Glauber dynamics of the Ising antiferromagnet in a field on the cubic lattice

Every site of the cubic lattice (each site has 6 neighbours) has a spin + or −. A configuration's weight has a factor 3/4 per bond with equal spins and 3 per +. At rate 1 each site is redrawn given the rest. Bound the generator's least nonzero decay rate Δ, for all large periodic systems whose sides are multiples of 6 cells.

All bounds and ranges are rounded outwards (lower limits down, upper ones up). The percentage width comes from the printed bounds.

Dobrushin's bound. A one-site difference between two coupled copies heals at rate 1. It spreads to a neighbour no faster than its influence, the total variation by which it changes that neighbour's law. So Δ ≥ 1 − Σ influence. Throughout, outside neighbours are treated as independent, even if shared or adjacent, which only adds cases. A site's law, as one neighbour (the partner) changes, with one row for each value of its odds:
other neighbours | odds +:− without the partner | P(+) if the partner is +, − | influence (decimals rounded up)
+++++ | 729:1024 | 2187/6283, 243/499 | 0.1389
++++− | 81:64 | 243/499, 27/43 | 0.1410
+++−− | 9:4 | 27/43, 3/4 | 21/172
++−−− | 4:1 | 3/4, 16/19 | 7/76
+−−−− | 64:9 | 16/19, 256/283 | 336/5377
−−−−− | 1024:81 | 256/283, 4096/4339 | 0.0395
With the largest influences rounded up, 1 − (6·0.141) gives Δ ≥ 0.154.

Pairs. Minus the generator is a sum H of projectors hₓ = 1 − (conditional average over site x), which commute unless adjacent, so H² ≥ H + Σ{h,h′} over bonds. Also {h,h′} ≥ −c(h + h′), with c the two sites' maximal correlation given the rest. The largest distinct values:
their odds without each other | joint weights | c²
81:64, 81:64 | [[6561,6912], [6912,4096]] | 0.01986
So the largest c equals the largest influence, and this gains nothing on Dobrushin.

The coefficient of h may depend on the other sites, which h leaves alone. An exact check shows {h,h′} + ah + a′h′ ≥ 0 with these a, listed by the site's odds without its partner, for partner +, −:
729:1024 → 0.125, 0.149; 1024:81 → 0.035, 0.125; 81:64 → 0.12, 0.169; 9:4 → 0.103, 0.172; 64:9 → 0.054, 0.143; 4:1 → 0.078, 0.161
Over its bonds, a site's a add up to 6·0.125 = 0.75 amid ++++++; 0.149 + 5·0.12 = 0.749 amid +++++−; 2·0.169 + 4·0.103 = 0.75 amid ++++−−; 3·0.172 + 3·0.078 = 0.75 amid +++−−−; 2·0.054 + 4·0.161 = 0.752 amid ++−−−−; 0.035 + 5·0.143 = 0.75 amid +−−−−−; 6·0.125 = 0.75 amid −−−−−−. The largest possible sum is 0.752, so Δ ≥ 0.248.

Clusters. A semidefinite program shares the products in H² among the bonds and the connected sets of k sites, so that each set's Σb{h,h′} + Σah is ≥ 0 for every boundary. Then Δ ≥ 1 − Σa, summed over the sets that contain a site.
k | shapes | boundary cases | Δ ≥ (each a constant) | Δ ≥ (each a depends on the neighbours) | unknowns in the latter | seconds
2 | 1 | 21 | 0.154 | 0.252 | 12 | 0.03
3 | 1 | 126 | 0.157 | 0.262 | 41 | 0.2
4 | 3 | 830 | 0.167 | 0.267 | 95 | 9
Without the positive products of non-neighbours, k = 4 gives 0.263.

Upper bound. Δ ≤ ⟨H²⟩/⟨H⟩ for any test function. Take Σεₓuₓ, with u = 1, −1 on +, − and ε alternating in sign. With dₓ = hₓuₓ, the ratio is 1 + 2Σ_bonds Re(ε*ε′)⟨dd′⟩/Σ_sites |ε|²⟨d²⟩. Each average lies between its extremes over all boundary conditions of a surrounding patch:
patch | ⟨d²⟩ | ⟨dd′⟩ | Δ ≤
12 sites (0.03 s) | 0.614 to 0.941 | 0.067 to 0.13 | 0.573
14 sites (0.04 s) | 0.624 to 0.939 | 0.069 to 0.129 | 0.560
20 sites (1 s) | 0.651 to 0.927 | 0.072 to 0.125 | 0.534
Per cell, the last is 1 + (−6·0.072)/(0.927). So 0.267 ≤ Δ ≤ 0.534, a width of 50% of the upper bound.